¹⁰³Sn in the d5/2–g7/2–s1/2–d3/2–h11/2 shell model with a quadrupole force, spin 9/2

¹⁰³Sn is modelled as three neutrons outside an inert ¹⁰⁰Sn core, in the finite basis of the orbits 1d5/2, 0g7/2, 2s1/2, 1d3/2 and 0h11/2 at ε = 0, 0.2, 2.4, 2.6 and 3 MeV. They interact only through the force −0.02 MeV·(r₁r₂/b²)² P₂(cos θ₁₂) between distinct nucleons, for oscillator orbitals of length b. Bound E, the lowest of the 61 levels with spin I = 9/2 and either parity.

Bounds are rounded outwards (lower ones down, upper ones up). Gaps come from the printed numbers.

Some diagonal elements of the interaction V, in MeV:
d5/2–d5/2, J = 0, 2, 4: −0.138, −0.014, 0.069
d5/2–g7/2, J = 1…6: −0.122, −0.062, 0.023, 0.062, 0.065, −0.052
d5/2–s1/2, J = 2, 3: −0.022, 0.112
g7/2–g7/2, J = 0, 2, 4, 6: −0.144, −0.067, 0.048, 0.048
g7/2–s1/2, J = 3, 4: 0, 0
s1/2–s1/2, J = 0: 0
Between J = 0 pairs in d5/2, g7/2, s1/2, d3/2, h11/2, V ≈ [−0.138, −0.012, −0.194, −0.042, 0; −0.012, −0.144, 0, −0.131, 0; −0.194, 0, 0, −0.158, 0; −0.042, −0.131, −0.158, −0.121, 0; 0, 0, 0, 0, −0.207].

Average over all determinants of (d5/2)³. Pair counts times means of the unrounded V are 3·0.028 for d5/2–d5/2. With Σε = 0, this centroid, taken without regard to spin, is 0.08.

H is the sum over 3 pairs of V + (ε₁ + ε₂)/2, whose lowest eigenvalues are at least −0.156 (J = 0⁺), −0.047 (J = 2⁺), −0.030 (J = 1⁺) and 0.033 (J = 2⁺). So E ≥ 3·(−0.156) ≥ −0.47. By Sasaki's bound one pair state holds at most (3 − 1)/2 = one pair, so filling the multiplets gives E ≥ 1·(−0.156) + 2·(−0.047) ≥ −0.25.

Minimizing ⟨H⟩ over two-body density matrices that obey necessary conditions gives a lower bound. Coupled to good angular momentum, the matrix has 160 entries, with ⟨I²⟩ = 99/4 (which fixes the spin only on average). D, Q and G require ⟨O†O⟩ ≥ 0 for O = aa, a†a† and a†a, and T1 and T2 require ⟨O†O + OO†⟩ ≥ 0 for a†a†a† and a†a†a, in blocks labelled by the rank and parity of O. Where a row's optimum clearly violates a block not yet imposed, one is named.
conditions | blocks, largest size | E ≥ | gap | violated eigenvalue | time
D | 17, 9 | −0.21 | 77% | G(1⁺): −0.23 | 30 ms
DQ | 34, 9 | −0.21 | 77% | G(1⁺): −0.23 | 70 ms
DG | 37, 14 | −0.07 | 40% | T2(1/2⁺): −0.082 | 0.1 s
DQG | 54, 14 | −0.07 | 40% | T2(1/2⁺): −0.082 | 0.2 s
+T1 | 81, 37 | −0.07 | 40% | T2(1/2⁺): −0.082 | 1 s
+T2 | 112, 118 | −0.04 | 32% | – | 13 s
From above, diagonalization in the better parity sector (123 states, 20 ms) gives 0.08. So −0.04 ≤ E ≤ 0.08 MeV, with the lower bound from the +T2 row, whose own certificate isn't printed. Gaps to that upper bound are shares of 0.379 MeV, the depth of V's lowest eigenvalue.

In the trial state, the DQG certificate's squares make up its gap of 0.15 MeV (G 56%, D 44%). Of its 20 G blocks, this matters most. Listed, from unrounded values, are the lowest eigenvalue at the DQ optimum, the MeV lost if the block is dropped, and its squares' value in the trial state.
block | eigenvalue | loss | value
(1⁺) | −0.23 | 0.049 | 0.02

The orbits' occupations (uncertified), and the number of pairs in the fullest J = 0 state:
optimum | d5/2 | g7/2 | s1/2 | d3/2 | h11/2 | pairs
DQ | 2.30 | 0.69 | 0.01 | <0.001 | <0.001 | 1.67
DQG | 1.92 | 1.08 | 0.004 | 0.002 | <0.001 | 0.87
+T1 | 1.92 | 1.08 | 0.004 | 0.002 | <0.001 | 0.87
+T2 | 2.06 | 0.93 | 0.004 | 0.002 | <0.001 | 0.75
diagonalization | 2.05 | 0.95 | 0.002 | 0.004 | 0 | 0

With ⟨H⟩ ≤ 0.08 added, the last rung proves that the lowest state has, on average, 1.13 to 2.82 nucleons in d5/2, 0.17 to 1.87 in g7/2, 0.00 to 0.08 in s1/2, 0.00 to 0.07 in d3/2 and 0.00 to 0.05 in h11/2. So d5/2 holds at least 0.18 fewer than the 3 of simple filling.